A donor in a parabolic dot and a magnetic field

The confinement has ω_x = 0.1, ω_y = 0.1 and ω_z = 0.1, and B = 1 lies along z. In effective atomic units and without spin, H = ½(p + A)² + 0.005x² + 0.005y² + 0.005z² − 1/r, with A = (−½y, ½x, 0). Enclose E, the lowest level with L_z = m = −2 and even parity under z → −z, in the 3D continuum.

Bounds, including intermediate ones, are rounded outwards (lower ones down, upper ones up), and each ε up to which W ≥ 0 is proved is rounded down. Gaps and percentages come from the printed numbers.

In this sector H = H₀ − 1/r with H₀ = ½p² + 0.13ρ² + 0.005z² − 1, where ρ² = x² + y². Its transverse frequency is 0.5099. Its spectrum in the sector starts at E₀ = 3·0.5099 + 0.5·0.1 − 1 ≈ 0.5797.

Dropping the harmonic terms leaves the Coulomb level n = 3, so E ≥ −1/18 − 1. By the diamagnetic inequality, 0.45(p + A)² − 1/r ≥ −0.5/0.9. The rest of H is at least 0.0932, so E ≥ −0.4624. The tangent 0.13ρ² ≥ 0.9553 − 1.755/ρ² turns |m| = 2 into 0.7 and n into 1.7, so dropping the well in z, E ≥ −0.2178. Giving 0.12p² to the attraction puts its level n = 3 at −(1/18)/0.24. Then H₀ − 0.12p² starts at 1.5797·√0.76 − 1 ≥ 0.3771. Together, E ≥ 0.1456. From above, the trial function r² e^(−λr) with nℓ = 3d has ⟨H⟩ = 0.5λ² − (1/3)λ − 1 + 1.57/λ², and λ = 1.4 gives E ≤ 0.3144.

To prove E ≥ ε, show that H − ε has no negative eigenvalue. For a share t of the kinetic energy, write H − ε = [t(p² + λ²)/2 − 1/r] + W. The bracket is diagonal in the Sturmians, which are Coulomb functions with the common exponent λ and ⟨1/r⟩ = 1. Its entries are tλn − 1, with n = radial nodes + ℓ + 1, so only the first few are negative. If W ≥ 0, then W ≥ WP(PWP)⁻¹PW for any projector P (Aronszajn), and with P on a few Sturmians that leaves a finite matrix. For one function φ, with w = ⟨s, Wφ⟩ on each Sturmian s, the determinant changes sign, so that one negative eigenvalue is lifted, if ⟨φ, Wφ⟩ + Σw²/(tλn − 1) < 0. Sturmians left out of a table have w = 0.

Take t = 0.21, λ = 1.5 and ε = 0.167. Then H₀ − 0.105p² starts at 1.57971·√0.79 − 1 ≥ 0.40407. That is at least ε + tλ²/2 = 0.40325, so W ≥ 0. For the single Sturmian φ with nℓ = 3d,
  Wφ = [3.555/r − 2.292 + 0.13ρ² + 0.005z²]φ.
The table has each operator's element between s and φ at λ = 1. By scaling, w is their sum with the weights −2.292/1.5 = −1.528, 0.13/1.5³ ≈ 0.038519 and 0.005/1.5³ ≈ 0.0014815, plus 3.555 for s = φ.
s (nℓ) | overlap | ρ² | z² | w | tλn − 1 | w²/(tλn − 1)
3d | 3 | 36 | 6 | 0.3666 | −0.055 | −2.444
4d | −√6/2 | −18√6 | −3√6 | 0.1622 | 0.26 | 0.1012
5d | 0 | 36√21/7 | 6√21/7 | 0.9136 | 0.575 | 1.452
5g | 0 | −30√7/7 | 30√7/7 | −0.4200 | 0.575 | 0.3068
6d | 0 | −9√14/7 | −3√14/14 | −0.1865 | 0.89 | 0.03908
6g | 0 | 3√70/7 | −3√70/7 | 0.1328 | 0.89 | 0.01982
The last column and ⟨φ, Wφ⟩ = 0.3666 add up to −0.16 < 0. That lifts the bracket's only negative entry, so E ≥ 0.167.

Now P takes all Sturmians with n ≤ N. The upper bound is Rayleigh–Ritz's in the same shells, with its own λ, and both are checked in interval arithmetic.
N | functions | λ | t | lower | upper | gap/binding | seconds, given λ
3 | 1 | 1.6 | 0.194 | 0.169 | 0.32 | 0.38 | 0.01
4 | 2 | 2 | 0.1434 | 0.174 | 0.248 | 0.19 | 0.02
5 | 4 | 1.7 | 0.176 | 0.1796 | 0.205 | 0.065 | 0.02
7 | 9 | 1.7 | 0.174 | 0.1841 | 0.1887 | 0.012 | 0.01
9 | 16 | 2.5 | 0.1001 | 0.18563 | 0.18654 | 0.0023 | 0.02
12 | 30 | 2.5 | 0.1 | 0.185971 | 0.186046 | 1.9e-4 | 0.02
16 | 56 | 2.5 | 0.1 | 0.1860000 | 0.18600307 | 7.8e-6 | 0.04
22 | 110 | 3 | 0.07421 | 0.186002131 | 0.186002157 | 6.6e-8 | 0.1
With E₀ ≈ 0.5797058541, the binding energy obeys 0.393703697 ≤ E₀ − E ≤ 0.393703724, and relative gaps use its lower end. The earlier lower bounds fall short of the best upper one by 315% (free atom), 165% (diamagnetic inequality), 103% (tangent), 10% (shared kinetic energy) and 4.8% (one-function projection). For a host like InP (mass 0.08, permittivity 12.5) the energy unit is 13.9 meV, so this level lies about 5.47 meV below E₀ at 9.63 T.

Keeping only the lowest angular momenta, at N = 12 and the same λ, with t searched afresh:
max ℓ | its weight in ψ at N = 22 (uncertified) | lower | upper
2 | 0.9202 | 0.1782 | 0.228
4 | 0.0712 | 0.1849 | 0.1929
6 | 0.0076 | 0.18582 | 0.1873
8 | 8.9e-4 | 0.185956 | 0.18622

At N = 12 and λ = 2.5, a small t leaves more Sturmians with tλn < 1, and a large t makes W ≥ 0 fail sooner:
t | 1/(tλ) | W ≥ 0 is proved up to ε = | lower
0.01 | 40.0 | 0.5405 | none found
0.03 | 13.3 | 0.4620 | none found
0.06 | 6.67 | 0.3440 | 0.18546
0.1 | 4.00 | 0.1861 | 0.185971
0.2 | 2.00 | −0.2121 | −0.213

The best Ritz function's moments (uncertified), with the first trial's in brackets, are ⟨1/r⟩ ≈ 0.423 (0.467), ⟨ρ²⟩ ≈ 5.29 (6.12) and ⟨z²⟩ ≈ 2.24 (1.02).

Other levels, bounded the same way:
sector | level | lower | upper | level − E ≥ | ≤
m = 0, even in z | 1 | −0.32220 | −0.32219 | −0.50821 | −0.50819
m = 0, odd in z | 1 | 0.28511 | 0.28512 | 0.09910 | 0.09912
m = −1, even in z | 1 | 0.06838 | 0.06841 | −0.11763 | −0.11759

The sector's lowest level of H + gρ² is concave in g, and its slope is the mean ⟨ρ²⟩. So the chords between lower bounds at ±g and E ≤ 0.186002157 enclose that mean.
g | lower at g | lower at −g | mean ≥ | ≤
0.04 | 0.384331097 | −0.043514793 | 4.95 | 5.74
0.004 | 0.207011835 | 0.164689234 | 5.252 | 5.329
0.0004 | 0.188116534 | 0.183884701 | 5.2859 | 5.2937
The magnetic moment is −dE/dB = 1 − 0.25⟨ρ²⟩, so it lies between −0.3235 and −0.3214.